Casimir bounds for Ni₃Mn₃ as a fan of 4 triangles

Sites 1, 3, 5 are Ni²⁺ (s = 1); sites 2, 4, 6 are Mn²⁺ (s = 5/2). H = Σ J Sᵢ·Sⱼ over 9 bonds (model values, cm⁻¹):
J = 6 on 2–6, 4–6
J = 4 on 1–2, 1–6, 2–3, 3–4, 3–6, 4–5, 5–6
Bound E₀, the lowest of its 5832 energies, by splitting H into solvable pieces.

Bounds are rounded outwards (lower ones down, upper ones up). Gaps, the slack and its shares come from the printed numbers.

If H is a sum of pieces, E₀ is at least the sum of their lowest eigenvalues. S(A) sums the spins on the sites A, so S(A)² = Σ s(s+1) + 2Σ Sᵢ·Sⱼ. Two such spins of sizes a and b, coupled to c (written a ⊗ b → c), have S(A)·S(B) = [c(c+1) − a(a+1) − b(b+1)]/2. Images are under (1 5)(2 4).

Minimizing each bond, E₀ ≥ −7×4×1×(5/2 + 1) − 2×6×(5/2)×(5/2 + 1) = −203. That would need S₆·S(1…5) = −3×3.5 − 2×8.75 = −28, below its minimum −22.5.

A star is a site with some of its neighbours. A linear program shares the couplings among stars:
  3 S₆·S(1…5) ≥ −3×(5/2)×(8 + 1) = −67.5
  3 S₂·S(1,3,6) ≥ −3×(5/2)×(9/2 + 1) = −41.25; likewise S₄·S(3,5,6)
  S₃·S(2,4,6) ≥ −1×(15/2 + 1) = −8.5
  S₁·S(2,6) ≥ −1×(5 + 1) = −6; likewise S₅·S(4,6)
Pairs in several pieces get their full J: 3 + 1 = 4 on 1–2, 1–6, 2–3, 3–6; 2×3 = 6 on 2–6 (and pairs equivalent by symmetry). So E₀ ≥ −67.5 − 2×41.25 − 8.5 − 2×6 = −170.5. No weights do better: ⟨Sᵢ·Sⱼ⟩ = −3.5 on 1–2, 4–5; −2.5 on 1–6, 5–6; −2.875 on 2–3, 3–4; −7.375 on 2–6, 4–6; −2.75 on 3–6 obeys all such inequalities at this energy. But it makes S(1,2,6)² = 19.5 + 2×(−3.5 − 2.5 − 7.375) = −7.25, below its minimum 0.

Adding triangles:
  2 S(1,2,6)² ≥ 0; likewise S(4,5,6)²
  S(2,3,6)² ≥ 0; likewise S(3,4,6)²
  2 S₃·S(2,4) ≥ −2×1×(5 + 1) = −12
Pairs in several pieces get their full J: 2×2 = 4 on 2–3, 3–6; 4 + 2 = 6 on 2–6 (and pairs equivalent by symmetry). Subtract the squares' s(s+1) terms, 6×2 + 12×8.75 = 117. So E₀ ≥ −12 − 117 = −129. Bicliques such as S(1,3)·S(2,6) gain nothing.

S(A)², S(B)² and S(A)·S(B) commute, so mixed pieces are solvable too, bonded or not:
  1.9 S₆·S(1,2,3,4) + 0.6 S(1,2,3,4)² is least at 5/2 ⊗ 3 → 1/2: 1.9×(−10) + 0.6×12 = −11.8 [2 images]
  1.8 S₆·S(1,2,4,5) + 0.45 S(1,2,4,5)² is least at 5/2 ⊗ 5 → 5/2: 1.8×(−15) + 0.45×30 = −13.5
  −1.2 S(1,2)·S(4,5) + 0.5 S(1,2)² + 0.5 S(4,5)² is least at 7/2 ⊗ 7/2 → 7: −1.2×12.25 + 0.5×15.75 + 0.5×15.75 = 1.05
  −1.2 S₃·S(1,5,6) + 0.15 S(1,5,6)² is least at 1 ⊗ 7/2 → 9/2: −1.2×3.5 + 0.15×15.75 = −1.8375
  1.4 S₃·S(2,4,6) + 0.2 S(2,4,6)² is least at 1 ⊗ 7/2 → 5/2: 1.4×(−4.5) + 0.2×15.75 = −3.15
  −0.9 S₂·S(4,5) + 0.45 S(4,5)² is least at 5/2 ⊗ 5/2 → 5: −0.9×6.25 + 0.45×8.75 = −1.6875 [2 images]
  0.2 S₃·S(2,4) − 0.35 S(2,4)² is least at 1 ⊗ 5 → 4: 0.2×(−6) − 0.35×30 = −11.7
Pairs in several pieces get their full J: 1.2 + 1 + 2×0.9 = 4 on 1–2; 1.2 − 1.2 = 0 on 1–3; 1.2 + 0.9 − 0.9 − 1.2 = 0 on 1–4; 0.9 + 0.3 − 1.2 = 0 on 1–5; 1.9 + 1.8 + 0.3 = 4 on 1–6; 1.4 + 2×1.2 + 0.2 = 4 on 2–3; 2×1.2 + 0.9 + 0.4 − 0.7 − 2×0.9 − 1.2 = 0 on 2–4; 2×1.9 + 1.8 + 0.4 = 6 on 2–6; 2×1.9 + 1.4 − 1.2 = 4 on 3–6 (and pairs equivalent by symmetry). Subtract the squares' s(s+1) terms, 5.25×8.75 + 5.5×2 = 56.9375. So E₀ ≥ −2×11.8 − 13.5 + 1.05 − 1.8375 − 3.15 − 2×1.6875 − 11.7 − 56.9375 = −113.05.

Any state's mean energy bounds E₀ from above. A collinear state with 2, 4 down frustrates 1–6, 3–6, 5–6 and gives −2×37.5 − 4×10 + 3×10 = −85. In a coupled state Sᵢ acts as gᵢS(A) (projection theorem), with g = 1 at first. Joining A to B adds the energy K times the product S(A)·S(B), where K = Σ J gᵢgⱼ over the bonds between them:
  Align S(3,5,6) to 9/2: g = 2/9 for s = 1 and 5/9 for s = 5/2, inner bonds 2×4×2.5 = 20.
  S(3,5,6) with S₄, 9/2 ⊗ 5/2 → 2: product (6 − 24.75 − 8.75)/2 = −13.75, K = 2×4×(2/9) + 6×(5/9) = 46/9, energy −1265/18; g scales by (24.75 − 13.75)/6 = 11/6 and −5/6.
  S₂ with S(3,4,5,6), 5/2 ⊗ 2 → 1/2: product (0.75 − 8.75 − 6)/2 = −7, K = 4×(11/27) + 6×(55/54) = 209/27, energy −1463/27; g scales by (8.75 − 7)/0.75 = 7/3 and −4/3.
  S₁ with S(2…6), 1 ⊗ 1/2 → 1/2: product (0.75 − 2 − 0.75)/2 = −1, K = 4×(7/3) + 4×(−110/81) = 316/81, energy −316/81.
So E₀ ≤ 20 − 1265/18 − 1463/27 − 316/81 < −108.36, with S = 1/2.

method | certified E₀ | relative gap to −110.31
9 bonds | ≥ −203.00 | 84%
+ 40 stars | ≥ −170.50 | 55%
+ 4 triangles | ≥ −129.00 | 17%
+ 3 bicliques | ≥ −129.00 | 17%
9 pieces as above | ≥ −113.05 | 2.5%
best mixed pieces found (<0.1 s) | ≥ −112.97 | 2.4%
SDP, ⟨O†O⟩ ≥ 0 for O linear in the spins (9 moments, <0.1 s) | ≥ −129.27 | 17%
SDP, O quadratic (75 moments, <0.1 s) | ≥ −111.02 | 0.64%
collinear | ≤ −85.00 | 23%
coupled | ≤ −108.36 | 1.8%
diagonalization (blocks ≤ 120, <0.1 s) | −110.32 to −110.31 | 0

Uncertified ⟨Sᵢ·Sⱼ⟩, averaged over images, in the ground state (coupled state in brackets): −2.77 (−2.69) on 1–2, 1.56 (1.93) on 1–6, −2.93 (−2.95) on 2–3, −7.21 (−7.38) on 2–6, 2.32 (2.50) on 3–6. The last split's slack, −110.31 + 113.05 = 2.74, divides among its pieces by how far their means in that state (from unrounded correlations) exceed their minima:
piece | mean | minimum | share with images
−0.9 S₂·S(4,5) + 0.45 S(4,5)² | −1.22 | −1.6875 | 34%
−1.2 S(1,2)·S(4,5) + 0.5 S(1,2)² + 0.5 S(4,5)² | 1.73 | 1.05 | 25%
1.8 S₆·S(1,2,4,5) + 0.45 S(1,2,4,5)² | −13.04 | −13.5 | 17%
0.2 S₃·S(2,4) − 0.35 S(2,4)² | −11.41 | −11.7 | 11%
1.9 S₆·S(1,2,3,4) + 0.6 S(1,2,3,4)² | −11.686 | −11.8 | 8%
−1.2 S₃·S(1,5,6) + 0.15 S(1,5,6)² | −1.742 | −1.8375 | 3%
1.4 S₃·S(2,4,6) + 0.2 S(2,4,6)² | −3.114 | −3.15 | 1%
Rounding makes the shares total 99%.

Diagonalization finds S = 1/2 for the ground state. It puts other total spins, led by 3/2, above −110.08, so at least 0.23 cm⁻¹ higher.